# Ruling out fractional charges with products of consecutive integers: 10 electrons in 8 orbitals of the molecule C₂H₈N₂O (SMILES NNCCO)

The molecule C₂H₈N₂O (SMILES NNCCO, with its heavy atoms numbered from the left). Bond lengths in Å: N1–N2 1.42; N2–C3 1.46; C3–C4 1.53. We keep 10 electrons in 8 atom-centred combinations of RHF/6-31G orbitals, and freeze the other 32. They are 1 = sp(N1→N2), 2 = sp(N2→N1), 3 = sp(C3→C4), 4 = sp(C4→C3), 5 = sp(N2), 6 = sp(N1), 7 = sp(N2→C3), 8 = sp(C3→N2). Only h_pp and the Coulomb integrals (pp|qq) are kept, with the mean field of the other repulsion integrals included in h.

H = Σ h_pq E_pq + ½ Σ (pq|rs) (E_pq E_rs − δ_qr E_ps), where E_pq = a†_p↑ a_q↑ + a†_p↓ a_q↓. It is defined by these rounded integrals, in millihartree, with h_pq = h_qp and (pq|rs) = (qp|rs) = (rs|pq). Any others are zero.
h11 = −4257, h22 = −4917, h33 = −3471, h44 = −2797, h55 = −4443, h66 = −3711, h77 = −4917, h88 = −3772
(11|11) = 891, (11|22) = 518, (11|33) = 225, (11|44) = 189, (11|55) = 372, (11|66) = 654, (11|77) = 392, (11|88) = 261, (22|22) = 911, (22|33) = 305, (22|44) = 230, (22|55) = 656, (22|66) = 374, (22|77) = 748, (22|88) = 387, (33|33) = 789, (33|44) = 485, (33|55) = 301, (33|66) = 191, (33|77) = 380, (33|88) = 640, (44|44) = 797, (44|55) = 237, (44|66) = 166, (44|77) = 265, (44|88) = 365, (55|55) = 728, (55|66) = 296, (55|77) = 653, (55|88) = 368, (66|66) = 735, (66|77) = 301, (66|88) = 215, (77|77) = 940, (77|88) = 511, (88|88) = 775

Proved bounds with decimals are rounded down, and the gaps between bounds come from the printed numbers. Means, estimates and other approximate numbers below are rounded one at a time, so a list of them can miss its exact total in the last digit, and one that shows as zero may just be small. The bounds and gains that are used to compare choices come from unrounded coefficients, so a proof with rounded ones can differ from them. Choices that are combined are tuned again together, so their gains do not simply add.

With no hopping, H depends only on the occupations n_p, which are 0, 1 or 2 and add up to 10:
H = Σ h_pp n_p + ½ Σ (pp|pp) n_p (n_p − 1) + Σ_{p<q} (pp|qq) n_p n_q.
Its lowest value E belongs to the best way of assigning whole electrons to the atoms' orbitals. Finding that is hard in general, and a lower bound that is to stay tight as a real molecule's bonds are pulled apart has to solve a problem of this type. The aim is to prove which assignment is best without listing them all.

## Letting the occupations be any real numbers

Eliminate n8 with the total, and complete the square in each of the others. The weights are all positive, and the constant that is left gives E ≥ −22946.7. All the squares vanish when every orbital has the same potential, as in electronegativity equalization, which happens at
n ≈ (1.16, 0.98, 1.08, 0.94, 1.92, 1.86, 1.35, 0.71).

## A good assignment

Rounding these so as to keep their total gives the occupations 11112211, with the energy −22915. Now try moving one electron at a time.
From 11112211, the best moves change the energy by 122 for 5 → 2, 110 for 5 → 7, 100 for 6 → 1 and 139 for 8 → 3. None of them lowers it, so E ≤ −22915.

## Using that they are integers

Any sum q of occupations, with signs, is an integer, so (q − k)(q − k − 1) ≥ 0 for every integer k. Products of any two of the n_p and 2 − n_p are nonnegative too. We may subtract positive multiples of these from H, so long as its quadratic part stays positive, and complete the squares again. A product can help only if it is negative where the bound is now reached. And if the proof is to be exact, the product must be zero for the best assignment.

So in each round we use the unrounded occupations to evaluate (q − k)(q − k − 1) for every short sum q, with the k that makes it lowest, and every product of two of the n_p and 2 − n_p. Each table below has up to ten of the negative ones, picked to favour those that are short, strongly negative, and zero for our assignment. Rounding their tuned multiples can make the quadratic part negative, so we try five choices of safety margin and number of decimals, and keep the first whose bound rounds up to the highest integer.

## Round 1

With sums of up to four occupations, there are 968 products to choose from.

| product | its value there | gain, if it alone is added (computed) |
| --- | --- | --- |
| (n1 − 1)(n1 − 2) | −0.13 | 3 |
| (n6 − 1)(n6 − 2) | −0.12 | 3 |
| (n7 − 1)(n7 − 2) | −0.23 | 14 |
| n8 (n8 − 1) | −0.21 | 8 |
| (n1 + n7 − 2)(n1 + n7 − 3) | −0.25 | 13 |
| (n2 + n7 − 2)(n2 + n7 − 3) | −0.22 | 11 |
| (n3 + n7 − 2)(n3 + n7 − 3) | −0.25 | 9 |
| (n4 + n8 − 1)(n4 + n8 − 2) | −0.23 | 8 |
| (n5 + n8 − 2)(n5 + n8 − 3) | −0.23 | 7 |
| (n6 + n8 − 2)(n6 + n8 − 3) | −0.24 | 11 |

Each of these is zero for 11112211.

Tuning all the multiples together, and leaving out those that add little, subtract
50(n1 − 1)(n1 − 2) + 38(n7 − 1)(n7 − 2) + 53(n2 + n7 − 2)(n2 + n7 − 3) + 29(n4 + n8 − 1)(n4 + n8 − 2)
Completing the squares exactly then gives E ≥ −22922.4.

## Round 2

With the best multiples, the squares now vanish at n ≈ (1.00, 1.00, 0.88, 1.00, 2.14, 1.98, 1.00, 1.00).

| product | its value there | gain, if it alone is added (computed) |
| --- | --- | --- |
| (n5 − 2)(n5 − 3) | −0.12 | 3 |
| n3 (n3 − 1) | −0.10 | 3 |
| n5 (2 − n5) | −0.30 | 5 |
| n6 (2 − n5) | −0.28 | 4 |
| (n2 + n5 − 3)(n2 + n5 − 4) | −0.12 | 4 |
| (n3 + n6 − 2)(n3 + n6 − 3) | −0.12 | 3 |
| (n3 − n5 + 2)(n3 − n5 + 1) | −0.19 | 3 |
| (n4 + n5 − 3)(n4 + n5 − 4) | −0.12 | 3 |
| (n5 + n7 − 3)(n5 + n7 − 4) | −0.12 | 5 |
| (n3 + n6 − n5)(n3 + n6 − n5 − 1) | −0.20 | 3 |

Each of these is zero for 11112211.

Tuning all the multiples together, and leaving out those that add little, subtract in all
59(n1 − 1)(n1 − 2) + 16(n7 − 1)(n7 − 2) + 82(n2 + n7 − 2)(n2 + n7 − 3) + 36(n4 + n8 − 1)(n4 + n8 − 2) + 31 n3 (n3 − 1) + 25(n2 + n5 − 3)(n2 + n5 − 4) + 43(n5 + n7 − 3)(n5 + n7 − 4)
Completing the squares exactly then gives E ≥ −22915.6.

## Result

Every assignment has an integer energy, so the bound can be rounded up. That proves that E = −22915 exactly for this Hamiltonian, and that no assignment is better than 11112211. Letting the occupations be any real numbers made the first bound too low by about 32 millihartree.

# The same method for 10 electrons in 8 orbitals of the molecule C₂H₈N₂O (SMILES NNCCO) with its N2–C3 bond stretched to 1.65 Å

The molecule C₂H₈N₂O (SMILES NNCCO, with its heavy atoms numbered from the left), with its N2–C3 bond stretched from 1.46 to 1.65 Å. Bond lengths in Å: N1–N2 1.42; C3–C4 1.53. We keep 10 electrons in 8 atom-centred combinations of RHF/6-31G orbitals, and freeze the other 32. They are 1 = sp(N1→N2), 2 = sp(N2→N1), 3 = sp(C3→C4), 4 = sp(C4→C3), 5 = sp(N2), 6 = sp(N1), 7 = sp(N2→C3), 8 = sp(C3→N2). Only h_pp and the Coulomb integrals (pp|qq) are kept, with the mean field of the other repulsion integrals included in h.

H = Σ h_pq E_pq + ½ Σ (pq|rs) (E_pq E_rs − δ_qr E_ps), where E_pq = a†_p↑ a_q↑ + a†_p↓ a_q↓. It is defined by these rounded integrals, in millihartree, with h_pq = h_qp and (pq|rs) = (qp|rs) = (rs|pq). Any others are zero.
h11 = −4206, h22 = −4813, h33 = −3318, h44 = −2702, h55 = −4373, h66 = −3681, h77 = −4718, h88 = −3552
(11|11) = 892, (11|22) = 516, (11|33) = 211, (11|44) = 178, (11|55) = 370, (11|66) = 655, (11|77) = 389, (11|88) = 243, (22|22) = 907, (22|33) = 279, (22|44) = 215, (22|55) = 654, (22|66) = 373, (22|77) = 728, (22|88) = 349, (33|33) = 788, (33|44) = 485, (33|55) = 277, (33|66) = 181, (33|77) = 343, (33|88) = 623, (44|44) = 798, (44|55) = 222, (44|66) = 157, (44|77) = 246, (44|88) = 360, (55|55) = 738, (55|66) = 295, (55|77) = 636, (55|88) = 335, (66|66) = 739, (66|77) = 300, (66|88) = 203, (77|77) = 876, (77|88) = 451, (88|88) = 731

With no hopping, H depends only on the occupations n_p, which are 0, 1 or 2 and add up to 10:
H = Σ h_pp n_p + ½ Σ (pp|pp) n_p (n_p − 1) + Σ_{p<q} (pp|qq) n_p n_q.
Its lowest value E belongs to the best way of assigning whole electrons to the atoms' orbitals.

## Letting the occupations be any real numbers

Eliminate n8 with the total, and complete the square in each of the others. The weights are all positive, and the constant that is left gives E ≥ −22445.2. All the squares vanish when every orbital has the same potential, as in electronegativity equalization, which happens at
n ≈ (1.15, 0.96, 1.02, 0.94, 1.92, 1.85, 1.34, 0.82).

## A good assignment

Rounding these so as to keep their total gives the occupations 11112211, with the energy −22418. Now try moving one electron at a time.
From 11112211, the best moves change the energy by 131 for 2 → 7, 119 for 3 → 8, 102 for 5 → 7 and 101 for 6 → 1. None of them lowers it, so E ≤ −22418.

## Round 1

With sums of up to four occupations, there are 968 products to choose from.

| product | its value there | gain, if it alone is added (computed) |
| --- | --- | --- |
| (n1 − 1)(n1 − 2) | −0.13 | 3 |
| (n6 − 1)(n6 − 2) | −0.13 | 3 |
| (n7 − 1)(n7 − 2) | −0.23 | 12 |
| n8 (n8 − 1) | −0.14 | 3 |
| (n1 + n7 − 2)(n1 + n7 − 3) | −0.25 | 13 |
| (n3 + n7 − 2)(n3 + n7 − 3) | −0.23 | 6 |
| (n5 − n7)(n5 − n7 − 1) | −0.24 | 7 |
| (n6 + n8 − 2)(n6 + n8 − 3) | −0.22 | 6 |
| (n6 − n7)(n6 − n7 − 1) | −0.25 | 14 |
| (n7 − n8)(n7 − n8 − 1) | −0.25 | 9 |

Each of these is zero for 11112211.

Tuning all the multiples together, and leaving out those that add little, subtract
40(n6 − 1)(n6 − 2) + 71(n7 − 1)(n7 − 2)
Completing the squares exactly then gives E ≥ −22429.9.

## Round 2

With the best multiples, the squares now vanish at n ≈ (1.01, 1.15, 0.97, 0.93, 2.01, 2.00, 1.00, 0.93).

| product | its value there | gain, if it alone is added (computed) |
| --- | --- | --- |
| (n2 − 1)(n2 − 2) | −0.12 | 3 |
| n4 (n4 − 1) | −0.07 | 1 |
| n8 (n8 − 1) | −0.06 | 1 |
| (n1 + n2 − 2)(n1 + n2 − 3) | −0.13 | 4 |
| (n2 + n5 − 3)(n2 + n5 − 4) | −0.13 | 3 |
| (n2 + n6 − 3)(n2 + n6 − 4) | −0.12 | 3 |
| (n2 + n7 − 2)(n2 + n7 − 3) | −0.12 | 3 |
| (n2 − n3)(n2 − n3 − 1) | −0.14 | 2 |
| (n2 − n4)(n2 − n4 − 1) | −0.17 | 4 |
| (n2 − n8)(n2 − n8 − 1) | −0.17 | 3 |

Each of these is zero for 11112211.

Tuning all the multiples together, and leaving out those that add little, subtract in all
51(n6 − 1)(n6 − 2) + 66(n7 − 1)(n7 − 2) + 57 n4 (n4 − 1) + 28 n8 (n8 − 1) + 17(n2 + n7 − 2)(n2 + n7 − 3) + 29(n2 − n3)(n2 − n3 − 1)
Completing the squares exactly then gives E ≥ −22422.3.

## Round 3

With the best multiples the quadratic part becomes flat in some directions, so the bound is now reached on a whole line or plane, and what matters is a product's mean over a distribution there. The distribution that the products so far can't rule out has means and variances of about
(1.03, 0.97, 0.91, 1.00, 2.08, 2.00, 1.03, 0.98) and (0.00, 0.01, 0.01, 0.00, 0.00, 0.00, 0.03, 0.02).

| product | its mean there | gain, if it alone is added (computed) |
| --- | --- | --- |
| (n5 − 2)(n5 − 3) | −0.07 | 2 |
| n3 (n3 − 1) | −0.07 | 2 |
| (n1 + n5 − 3)(n1 + n5 − 4) | −0.09 | 2 |
| (n2 + n3 − 1)(n2 + n3 − 2) | −0.10 | 2 |
| (n3 + n8 − 1)(n3 + n8 − 2) | −0.10 | 4 |
| (n3 − n5 + 2)(n3 − n5 + 1) | −0.12 | 2 |
| (n3 − n7 + 1)(n3 − n7) | −0.10 | 2 |
| (n1 + n5 − n3 − 2)(n1 + n5 − n3 − 3) | −0.15 | 2 |
| (n2 + n3 − n5 + 1)(n2 + n3 − n5) | −0.15 | 2 |
| (n3 + n8 − n5 + 1)(n3 + n8 − n5) | −0.15 | 4 |

Each of these is zero for 11112211.

Tuning all the multiples together, and leaving out those that add little, subtract in all
61(n6 − 1)(n6 − 2) + 49(n7 − 1)(n7 − 2) + 118 n4 (n4 − 1) + 21(n2 + n7 − 2)(n2 + n7 − 3) + 17(n2 − n3)(n2 − n3 − 1) + 95(n3 + n8 − 1)(n3 + n8 − 2)
Completing the squares exactly then gives E ≥ −22418.1.

## Result

Every assignment has an integer energy, so the bound can be rounded up. That proves that E = −22418 exactly for this Hamiltonian, and that no assignment is better than 11112211. Letting the occupations be any real numbers made the first bound too low by about 27 millihartree.

# The same method for 10 electrons in 8 orbitals of the molecule C₂H₈N₂O (SMILES NNCCO) with its N2–C3 bond stretched to 2.20 Å

The molecule C₂H₈N₂O (SMILES NNCCO, with its heavy atoms numbered from the left), with its N2–C3 bond stretched from 1.46 to 2.20 Å. Bond lengths in Å: N1–N2 1.42; C3–C4 1.53. We keep 10 electrons in 8 atom-centred combinations of RHF/6-31G orbitals, and freeze the other 32. They are 1 = sp(N1→N2), 2 = sp(N2→N1), 3 = sp(C3→C4), 4 = sp(C4→C3), 5 = sp(N2), 6 = sp(N1), 7 = sp(N2→C3), 8 = sp(C3→N2). Only h_pp and the Coulomb integrals (pp|qq) are kept, with the mean field of the other repulsion integrals included in h.

H = Σ h_pq E_pq + ½ Σ (pq|rs) (E_pq E_rs − δ_qr E_ps), where E_pq = a†_p↑ a_q↑ + a†_p↓ a_q↓. It is defined by these rounded integrals, in millihartree, with h_pq = h_qp and (pq|rs) = (qp|rs) = (rs|pq). Any others are zero.
h11 = −4087, h22 = −4591, h33 = −2972, h44 = −2484, h55 = −4246, h66 = −3609, h77 = −4282, h88 = −3048
(11|11) = 892, (11|22) = 513, (11|33) = 177, (11|44) = 153, (11|55) = 365, (11|66) = 657, (11|77) = 381, (11|88) = 203, (22|22) = 901, (22|33) = 221, (22|44) = 180, (22|55) = 653, (22|66) = 373, (22|77) = 684, (22|88) = 270, (33|33) = 789, (33|44) = 485, (33|55) = 226, (33|66) = 156, (33|77) = 264, (33|88) = 586, (44|44) = 798, (44|55) = 188, (44|66) = 137, (44|77) = 204, (44|88) = 350, (55|55) = 764, (55|66) = 292, (55|77) = 609, (55|88) = 268, (66|66) = 746, (66|77) = 299, (66|88) = 175, (77|77) = 744, (77|88) = 331, (88|88) = 635

With no hopping, H depends only on the occupations n_p, which are 0, 1 or 2 and add up to 10:
H = Σ h_pp n_p + ½ Σ (pp|pp) n_p (n_p − 1) + Σ_{p<q} (pp|qq) n_p n_q.
Its lowest value E belongs to the best way of assigning whole electrons to the atoms' orbitals.

## Letting the occupations be any real numbers

Eliminate n8 with the total, and complete the square in each of the others. The weights are all positive, and the constant that is left gives E ≥ −21301.2. All the squares vanish when every orbital has the same potential, as in electronegativity equalization, which happens at
n ≈ (1.14, 0.96, 0.99, 0.92, 2.01, 1.82, 1.23, 0.93).

## A good assignment

Rounding these so as to keep their total gives the occupations 11112211, with the energy −21282. Now try moving one electron at a time.
From 11112211, the best moves change the energy by 129 for 2 → 7, 102 for 3 → 8, 122 for 5 → 7 and 101 for 6 → 1. None of them lowers it, so E ≤ −21282.

## Round 1

With sums of up to four occupations, there are 968 products to choose from.

| product | its value there | gain, if it alone is added (computed) |
| --- | --- | --- |
| (n1 − 1)(n1 − 2) | −0.12 | 3 |
| (n6 − 1)(n6 − 2) | −0.15 | 5 |
| (n7 − 1)(n7 − 2) | −0.18 | 4 |
| (n1 + n7 − 2)(n1 + n7 − 3) | −0.23 | 7 |
| (n1 − n6 + 1)(n1 − n6) | −0.22 | 4 |
| (n4 + n6 − 2)(n4 + n6 − 3) | −0.19 | 7 |
| (n4 − n7 + 1)(n4 − n7) | −0.22 | 6 |
| (n5 + n7 − 3)(n5 + n7 − 4) | −0.19 | 5 |
| (n6 + n8 − 2)(n6 + n8 − 3) | −0.19 | 4 |
| (n6 − n7)(n6 − n7 − 1) | −0.24 | 8 |

Each of these is zero for 11112211.

Tuning all the multiples together, and leaving out those that add little, subtract
42(n4 + n6 − 2)(n4 + n6 − 3) + 16(n4 − n7 + 1)(n4 − n7) + 22(n5 + n7 − 3)(n5 + n7 − 4)
Completing the squares exactly then gives E ≥ −21290.4.

## Round 2

With the best multiples, the squares now vanish at n ≈ (1.00, 1.13, 0.89, 1.03, 1.97, 1.97, 1.03, 0.98).

| product | its value there | gain, if it alone is added (computed) |
| --- | --- | --- |
| (n2 − 1)(n2 − 2) | −0.11 | 3 |
| n3 (n3 − 1) | −0.10 | 1 |
| (n2 + n4 − 2)(n2 + n4 − 3) | −0.13 | 3 |
| (n2 + n7 − 2)(n2 + n7 − 3) | −0.13 | 4 |
| (n2 − n3)(n2 − n3 − 1) | −0.18 | 4 |
| (n2 − n5 + 1)(n2 − n5) | −0.13 | 2 |
| (n3 + n5 − 2)(n3 + n5 − 3) | −0.12 | 1 |
| (n3 + n6 − 2)(n3 + n6 − 3) | −0.12 | 1 |
| (n2 + n4 − n3 − 1)(n2 + n4 − n3 − 2) | −0.19 | 3 |
| (n2 + n7 − n3 − 1)(n2 + n7 − n3 − 2) | −0.19 | 4 |

Each of these is zero for 11112211.

Tuning all the multiples together, and leaving out those that add little, subtract in all
51(n4 + n6 − 2)(n4 + n6 − 3) + 58(n5 + n7 − 3)(n5 + n7 − 4) + 33(n2 − 1)(n2 − 2) + 24 n3 (n3 − 1) + 31(n2 + n7 − 2)(n2 + n7 − 3)
Completing the squares exactly then gives E ≥ −21284.2.

## Round 3

With the best multiples the quadratic part becomes flat in some directions, so the bound is now reached on a whole line or plane, and what matters is a product's mean over a distribution there. The distribution that the products so far can't rule out has means and variances of about
(1.04, 1.01, 1.00, 0.99, 2.03, 2.01, 0.99, 0.94) and (0.00, 0.01, 0.00, 0.00, 0.00, 0.00, 0.01, 0.00).

| product | its mean there | gain, if it alone is added (computed) |
| --- | --- | --- |
| (n1 − 1)(n1 − 2) | −0.04 | 0 |
| n8 (n8 − 1) | −0.06 | 1 |
| (n1 − n8)(n1 − n8 − 1) | −0.09 | 1 |
| (n3 + n8 − 1)(n3 + n8 − 2) | −0.06 | 1 |
| (n4 + n8 − 1)(n4 + n8 − 2) | −0.07 | 1 |
| (n5 − n8 − 1)(n5 − n8 − 2) | −0.08 | 1 |
| (n7 + n8 − 1)(n7 + n8 − 2) | −0.07 | 1 |
| (n1 + n2 − n8 − 1)(n1 + n2 − n8 − 2) | −0.10 | 1 |
| (n1 + n5 − n8 − 2)(n1 + n5 − n8 − 3) | −0.10 | 1 |
| (n1 + n6 − n8 − 2)(n1 + n6 − n8 − 3) | −0.10 | 2 |

Each of these is zero for 11112211.

Tuning all the multiples together, and leaving out those that add little, subtract in all
62(n4 + n6 − 2)(n4 + n6 − 3) + 40(n5 + n7 − 3)(n5 + n7 − 4) + 28(n2 − 1)(n2 − 2) + 45 n3 (n3 − 1) + 24(n2 + n7 − 2)(n2 + n7 − 3) + 31(n3 + n8 − 1)(n3 + n8 − 2) + 26(n4 + n8 − 1)(n4 + n8 − 2)
Completing the squares exactly then gives E ≥ −21282.3.

## Result

Every assignment has an integer energy, so the bound can be rounded up. That proves that E = −21282 exactly for this Hamiltonian, and that no assignment is better than 11112211. Letting the occupations be any real numbers made the first bound too low by about 19 millihartree.

# The same method for one C–H σ bond and one C≡C bond of silylacetylene with its C1–C2 bond stretched to 2.05 Å

Silylacetylene (C₂H₄Si, SMILES C#C[SiH3], with its heavy atoms numbered from the left), with its C1–C2 bond stretched from 1.20 to 2.05 Å. Its heavy atoms lie along y. Bond lengths in Å: C1–H4 1.05. We keep 8 electrons in 8 atom-centred combinations of RHF/def2-SVP orbitals, and freeze the other 22. They are 1 = sp(C1→C2), 2 = sp(C2→C1), 3 = sp(C1→H4), 4 = s(H4), 5 = px(C1), 6 = px(C2), 7 = pz(C1), 8 = pz(C2). Only h_pp and the Coulomb integrals (pp|qq) are kept, with the mean field of the other repulsion integrals included in h.

H = Σ h_pq E_pq + ½ Σ (pq|rs) (E_pq E_rs − δ_qr E_ps), where E_pq = a†_p↑ a_q↑ + a†_p↓ a_q↓. It is defined by these rounded integrals, in millihartree, with h_pq = h_qp and (pq|rs) = (qp|rs) = (rs|pq). Any others are zero.
h11 = −3584, h22 = −3027, h33 = −3535, h44 = −2500, h55 = −3240, h66 = −2608, h77 = −3240, h88 = −2608
(11|11) = 706, (11|22) = 377, (11|33) = 543, (11|44) = 326, (11|55) = 551, (11|66) = 291, (11|77) = 551, (11|88) = 291, (22|22) = 719, (22|33) = 263, (22|44) = 189, (22|55) = 289, (22|66) = 547, (22|77) = 289, (22|88) = 547, (33|33) = 847, (33|44) = 524, (33|55) = 591, (33|66) = 217, (33|77) = 591, (33|88) = 217, (44|44) = 812, (44|55) = 374, (44|66) = 164, (44|77) = 374, (44|88) = 164, (55|55) = 562, (55|66) = 241, (55|77) = 505, (55|88) = 238, (66|66) = 554, (66|77) = 238, (66|88) = 499, (77|77) = 562, (77|88) = 241, (88|88) = 554

With no hopping, H depends only on the occupations n_p, which are 0, 1 or 2 and add up to 8:
H = Σ h_pp n_p + ½ Σ (pp|pp) n_p (n_p − 1) + Σ_{p<q} (pp|qq) n_p n_q.
Its lowest value E belongs to the best way of assigning whole electrons to the atoms' orbitals.

## Letting the occupations be any real numbers

Eliminate n8 with the total, and complete the square in each of the others. The weights are all positive, and the constant that is left gives E ≥ −14203.7. All the squares vanish when every orbital has the same potential, as in electronegativity equalization, which happens at
n ≈ (2.06, 0.92, 1.44, 0.73, 0.40, 1.03, 0.40, 1.03).

## A good assignment

Rounding these so as to keep their total gives the occupations 21210101, with the energy −14134. Now try moving one electron at a time.
From 21210101, the best moves change the energy by −24 for 3 → 5, −24 for 3 → 7, 55 for 6 → 8 and 55 for 8 → 6. Take 3 → 5.
From 21111101, the best moves change the energy by 48 for 1 → 7, 24 for 5 → 3, 0 for 5 → 7 and 52 for 6 → 8. None of them lowers it, so E ≤ −14158.

## Round 1

With sums of up to four occupations, there are 968 products to choose from.

| product | its value there | gain, if it alone is added (computed) |
| --- | --- | --- |
| (n3 − 1)(n3 − 2) | −0.25 | 15 |
| n4 (n4 − 1) | −0.20 | 19 |
| n5 (n5 − 1) | −0.24 | 5 |
| n7 (n7 − 1) | −0.24 | 5 |
| (n1 + n3 − 3)(n1 + n3 − 4) | −0.25 | 6 |
| (n1 + n5 − 2)(n1 + n5 − 3) | −0.25 | 9 |
| (n1 + n7 − 2)(n1 + n7 − 3) | −0.25 | 9 |
| (n3 + n6 − 2)(n3 + n6 − 3) | −0.25 | 6 |
| (n3 + n8 − 2)(n3 + n8 − 3) | −0.25 | 6 |
| (n5 + n6 − 1)(n5 + n6 − 2) | −0.24 | 4 |

Each of these is zero for 21111101.

Tuning all the multiples together, and leaving out those that add little, subtract
47.7(n3 − 1)(n3 − 2) + 118 n4 (n4 − 1) + 28.4(n1 + n5 − 2)(n1 + n5 − 3) + 28.4(n1 + n7 − 2)(n1 + n7 − 3)
Completing the squares exactly then gives E ≥ −14162.8.

## Round 2

With the best multiples the quadratic part becomes flat in some directions, so the bound is now reached on a whole line or plane, and what matters is a product's mean over a distribution there. The distribution that the products so far can't rule out has means and variances of about
(2.04, 0.94, 1.00, 1.00, 0.55, 0.96, 0.55, 0.96) and (0.00, 0.00, 0.00, 0.00, 0.24, 0.00, 0.24, 0.00).

| product | its mean there | gain, if it alone is added (computed) |
| --- | --- | --- |
| (n1 − 2)(n1 − 3) | −0.04 | 0 |
| n2 (n2 − 1) | −0.06 | 0 |
| (n1 − n2 − 1)(n1 − n2 − 2) | −0.09 | 0 |
| (n2 + n6 − 1)(n2 + n6 − 2) | −0.09 | 0 |
| (n2 + n8 − 1)(n2 + n8 − 2) | −0.09 | 0 |
| (n5 + n7 − 1)(n5 + n7 − 2) | −0.09 | 0 |
| (n1 + n5 + n7 − 3)(n1 + n5 + n7 − 4) | −0.12 | 1 |
| (n2 + n6 + n8 − 2)(n2 + n6 + n8 − 3) | −0.12 | 4 |
| (n2 − n5 − n7 + 1)(n2 − n5 − n7) | −0.13 | 1 |
| (n1 + n5 + n7 − n2 − 2)(n1 + n5 + n7 − n2 − 3) | −0.16 | 1 |

Each of these is zero for 21111101.

Tuning all the multiples together, and leaving out those that add little, subtract in all
59(n3 − 1)(n3 − 2) + 127 n4 (n4 − 1) + 28(n1 + n5 − 2)(n1 + n5 − 3) + 28(n1 + n7 − 2)(n1 + n7 − 3) + 67(n2 + n6 + n8 − 2)(n2 + n6 + n8 − 3)
Completing the squares exactly then gives E ≥ −14158.5.

## Result

Every assignment has an integer energy, so the bound can be rounded up. That proves that E = −14158 exactly for this Hamiltonian, and that no assignment is better than 21111101. Letting the occupations be any real numbers made the first bound too low by about 46 millihartree.